Quantum energy of scalar vibrations on the Shastry–Sutherland lattice with two types of bond at T = 1/4

The infinite Shastry–Sutherland lattice has sites A, B, C and D in each cell (r₁,r₂). With a bare letter meaning cell 0, the bonds of type 1 are the translates of A–B, A–B(−1,0), A–C, A–C(0,−1), B–D, B–D(0,−1), C–D and C–D(−1,0); those of type 2 are the translates of A–D(−1,−1) and B–C. Each site has one displacement u, with mass 1. Bonds have energy ½κ(u − u′)², with κ = 1 on type 1 and 2 on type 2. With ħ and Boltzmann's constant 1, bound W, the excess of the quantum over the classical mean energy per mode.

Bounds are rounded outwards (lower ones down, upper ones up), and the gaps between them come from the printed numbers.

W is the mean of g = T(y coth y − 1), y = 2√x, over the eigenvalues x = ω² of D, the matrix of force constants. As a sum of 2Tx/(x + ν²) over Matsubara frequencies ν, g(x) has derivatives of alternating sign. The largest absolute row sum of D is 12, so x ≤ 12.

Summing the squares in a row of Dᵏ gives the diagonal of D²ᵏ.
D²: 6² + 2² + 4×1² = 44; D⁴: 44² + 22² + 4×10² + 7×2² + 4×1² = 2852; D⁶: 348² + 204² + 4×89² + 32² + 4×29² + 2×28² + 4×12² + 4×4² + 4×3² + 4×2² + 4×1² = 201056; D⁸: 2852² + 1800² + 4×776² + 384² + 4×316² + 2×296² + 4×112² + 2×82² + 2×76² + 4×56² + 2×36² + 2×34² + 4×12² + 5×8² + 12×4² + 4×1² = 14598436.

For k = 0, 1, …, the moments mₖ = ⟨xᵏ⟩ begin 1, 6, 44, 348, 2852, 23816, 201056, 1709112. The means of (12 − x)xᵏ begin 6, 28, 180, 1324, 10408, 84736.

A Gauss, Radau or Lobatto rule replaces the spectrum by a few weighted nodes with the same moments up to order K, fixing none, one or both ends of x's range as nodes. The others are the roots of a polynomial that is orthogonal under the weight which vanishes at those ends. The rule integrates a Hermite interpolant of g, whose remainder has one sign, so rules with a node at 0 give lower bounds and the others upper bounds.
K = 1: Lobatto gives (1/2) g(0) + (1/2) g(12), so W ≥ 0.741.
   Gauss gives g(6), so W ≤ 0.975.
K = 2: Radau gives (2/11) g(0) + (9/11) g(22/3), so W ≥ 0.903.
   Radau gives (9/11) g(14/3) + (2/11) g(12) ≈ 0.680 + 0.269, so W ≤ 0.949.
K = 3: Lobatto gives (37/270) g(0) + 0.7818 g(45/7) + (19/234) g(12) ≈ 0 + 0.796 + 0.120, so W ≥ 0.916.
   Gauss, from the roots of 2x² − 21x + 38, gives 0.3718 g((21 − √137)/4) + 0.6282 g((21 + √137)/4) ≈ 0.192 + 0.741, so W ≤ 0.933.
K = 4: Radau, from the roots of 19x² − 225x + 548, gives (17/274) g(0) + 0.37948 g(3.4277) + 0.5585 g(8.414) ≈ 0 + 0.2568 + 0.6704, so W ≥ 0.9272.
   Radau, from the roots of 37x² − 363x + 584, gives 0.3258 g(2.028) + 0.65234 g(7.7828) + (17/778) g(12) ≈ 0.1521 + 0.7469 + 0.0324, so W ≤ 0.9314.
K = 5: Lobatto, from the roots of 292x² − 3319x + 7529, gives 0.0531500 g(0) + 0.356950 g(3.1308) + 0.583455 g(8.2356) + 0.00644511 g(12) ≈ 0 + 0.22709 + 0.69135 + 0.00955, so W ≥ 0.9279.
   Gauss, from the roots of 17x³ − 241x² + 907x − 754, gives 0.16967 g(1.1591) + 0.31663 g(4.4842) + 0.51370 g(8.5332) ≈ 0.05141 + 0.25623 + 0.62189, so W ≤ 0.9296.
K = 6: Radau, from the roots of 13x³ − 210x² + 998x − 1318, gives (23/659) g(0) + 0.23444 g(2.2014) + 0.2457435 g(5.359567) + 0.4849176 g(8.592847) ≈ 0 + 0.116233 + 0.223075 + 0.589515, so W ≥ 0.92882.
   Radau, from the roots of 2401x³ − 32586x² + 113858x − 83578, gives 0.14486 g(0.99830) + 0.317976 g(4.12932) + 0.535361 g(8.44423) + 0.0018045 g(12) ≈ 0.038863 + 0.243772 + 0.644025 + 0.002674, so W ≤ 0.92934.

Gaps are relative to the last row's midpoint, W ≈ 0.929, and some odd K are skipped.
K | W ≥ | W ≤ | gap/W
6 | 0.92882 | 0.92934 | 0.056%
7 | 0.92893 | 0.92915 | 0.024%
8 | 0.929041 | 0.929115 | 0.0080%
10 | 0.9290698 | 0.9290794 | 0.0010%
12 | 0.9290733 | 0.9290746 | 0.00014%
13 | 0.92907352 | 0.92907397 | 4.8×10⁻⁵%
These rules and 20 exact moments took 0.08 s. The Wigner–Kirkwood series begins 2 − 176/45 + 3712/315 − 182528/4725 ≈ −28.76, with growing terms. Over a range of T, K = 8 gives:
T | W ≥ | W ≤
1 | 0.448448 | 0.448449
1/2 | 0.715081 | 0.715083
1/4 | 0.929041 | 0.929115
1/8 | 1.04971 | 1.05071
1/16 | 1.1108 | 1.1131

Taking diagonal elements on D alone, with moments 1, 6, 44, 348, 2852, 23816, …, bounds its kinetic energy per coordinate: 0.58953676 ≤ ⟨p²/2m⟩ ≤ 0.58953699, where classically it is 1/8.